Bounds on ground-state correlations in the Hubbard model with exchange on the three-leg ladder at n = 1

Spin-½ electrons move on an infinite one-dimensional lattice with sites A, B and C in each cell. Each cell's bonds, with the far end's cell offset in brackets, are of three types:
  α (legs): A–A(1), C–C(1)
  β (legs): B–B(1)
  γ (rungs): A–B, B–C
Coordination numbers are 3 for A and C, and 4 for B.

  H = Σ_bonds [−t T_ij + J S_i·S_j] + Σ_sites (U/2) q_i²,

with T_ij = Σ_σ (c†_iσ c_jσ + h.c.), q_i = n_i − 1 and S_i the spin at i. Here t = 1, J = 2 and U = 2. There is n = 1 electron per site, and e is the ground-state energy per site. What can be proved about ⟨q(B0)²⟩ and ⟨T(A0,B0)⟩ and about other local means, in any ground state averaged over the translations and point symmetries of H? Sites are named by position, so B1 is site B of cell 1.

Bounds and proved ranges are rounded outwards (lower ends down, upper ends up). Percentages and ratios come from the printed numbers.

Averaging also over spin rotations and the particle–hole symmetry changes none of the means bounded here. The state's expectation values (moments) have the given density, and obey four more kinds of constraint. Minimizing and maximizing a mean over all symmetric moments that do so is a semidefinite program, whose dual certifies the range.

Positivity: ⟨O†O⟩ ≥ 0 for every O on one bond, and for all linear combinations of the following. Operators are taken from windows: those of radius 0 to 5, counted in bonds, around the sites A0 A1 hold 2, 6, 12, 18, 24 and 30 sites. The largest supplies c_i; b_i. That of radius 1 supplies S_i; {n_i, n_i²}; c_i c_i; c†_i c_j; c_i c_j; q_i c_j; S_i c_j; c†_i c_j c_j; S_i S_j; S_i c_l. Here a pair i, j is a bond; l is two bonds from i; b_iσ = (2n_i,−σ − 1)c_iσ. Adjoints and all spin components are included. Positivity is also imposed for all O on the sites A0 B0 A1 B1. These involve 832 moments and give e ≥ −2.057.

Energy: a ground state lies below every trial state. Uncorrelated sites, filled at random so as to minimize just the on-site terms, have energy 0. A Hartree–Fock state in a doubled cell (local spins up to 0.38, hardly any net spin) gives e ≤ −1.516. Matrix-product states of bond dimension 16, 40 and 100 give e ≤ −1.660, −1.755 and −1.787. So the moments' energy is held below −1.787.

Stationarity: ⟨[H, O]⟩ = 0 for every number-conserving O. A search among O of low degree gave five independent equations with no new moments, raising the bound to −2.056.

Stability: the state is a ground state of H − μN for some chemical potential μ, so ⟨O†[H − μN, O]⟩ ≥ 0. This is imposed for linear combinations of one-site operators from the window of radius 1. Particle–hole symmetry allows μ = 0, so they may add or remove particles. For Hermitian O it is the sum rule ⟨[O, [H, O]]⟩ ≥ 0:
  O = q(B0) gives 2⟨T(A0,B0)⟩ + 2⟨T(B0,B1)⟩ ≥ 0;
  O = Sᶻ(B0) gives 0.5⟨T(A0,B0)⟩ − (8/3)⟨S(A0)·S(B0)⟩ + 0.5⟨T(B0,B1)⟩ − (8/3)⟨S(B0)·S(B1)⟩ ≥ 0.

The table has the proved ranges as constraints are added, and then as some are weakened again.
constraints | ⟨q(B0)²⟩ | ⟨T(A0,B0)⟩ | seconds
single bonds and energy | 0.000 to 0.987 | −1.951 to 2.000 | <0.1
positivity and energy | 0.000 to 0.493 | −0.110 to 1.198 | 5
+ stationarity | 0.016 to 0.484 | 0.029 to 1.085 | 5
+ stability | 0.016 to 0.484 | 0.029 to 1.085 | 5
all four, with the mean-field ceiling −1.516 | 0.004 to 0.706 | −0.196 to 1.270 | 5
no energy ceiling | 0.003 to 0.770 | −0.308 to 1.355 | 5
no energy ceiling and no stability | 0.000 to 1.000 | −1.371 to 1.372 | 4
For ⟨q(B0)²⟩, stationarity narrows the range by 5.1%. With no ceiling it is 1.6 times as wide, and there stability cuts 23% of the range. For ⟨T(A0,B0)⟩, stationarity narrows the range by 19%. With no ceiling it is 1.6 times as wide, and there stability cuts 39% of the range.

With all constraints, and P_ij = c†_i↑ c†_i↓ c_j↓ c_j↑ + h.c., the proved ranges are these, beside uncertified values.
mean | bonds apart | proved range | best trial state | mean field
⟨q(B0)²⟩ | 0 | 0.016 to 0.484 | 0.142 | 0.213
⟨q(A0)²⟩ | 0 | 0.063 to 0.370 | 0.150 | 0.234
⟨T(A0,B0)⟩ | 1 | 0.029 to 1.085 | 0.587 | 0.627
⟨T(A0,A1)⟩ | 1 | 0.197 to 1.111 | 0.679 | 0.793
⟨T(B0,B1)⟩ | 1 | −0.357 to 1.174 | 0.466 | 0.573
⟨S(B0)·S(B1)⟩ | 1 | −0.705 to 0.000 | −0.245 | −0.174
⟨S(A0)·S(A1)⟩ | 1 | −0.428 to −0.103 | −0.292 | −0.192
⟨S(A0)·S(B0)⟩ | 1 | −0.566 to −0.002 | −0.287 | −0.175
⟨q(B0) q(B1)⟩ | 1 | −0.359 to 0.294 | −0.026 | −0.041
⟨q(A0) q(B0)⟩ | 1 | −0.197 to 0.132 | −0.037 | −0.049
⟨q(A0) q(A1)⟩ | 1 | −0.243 to 0.121 | −0.049 | −0.079
⟨q(A0) q(B1)⟩ | 2 | −0.188 to 0.175 | −0.003 | −0.006
⟨q(A0) q(A2)⟩ | 2 | −0.240 to 0.237 | −0.002 | −0.002
⟨P(A0,B0)⟩ | 1 | −0.114 to 0.177 | 0.037 | 0.049
⟨P(B0,B1)⟩ | 1 | −0.277 to 0.335 | 0.026 | 0.041
⟨P(A0,A1)⟩ | 1 | −0.094 to 0.196 | 0.049 | 0.079

The sign of the spin correlation is antiferromagnetic for ⟨S(A0)·S(A1)⟩ and ⟨S(A0)·S(B0)⟩, and left open for ⟨S(B0)·S(B1)⟩. The ranges exclude none of the mean-field values. The energy itself is known to 15% of the 1.787 gained over the uncorrelated sites: −2.056 ≤ e ≤ −1.787.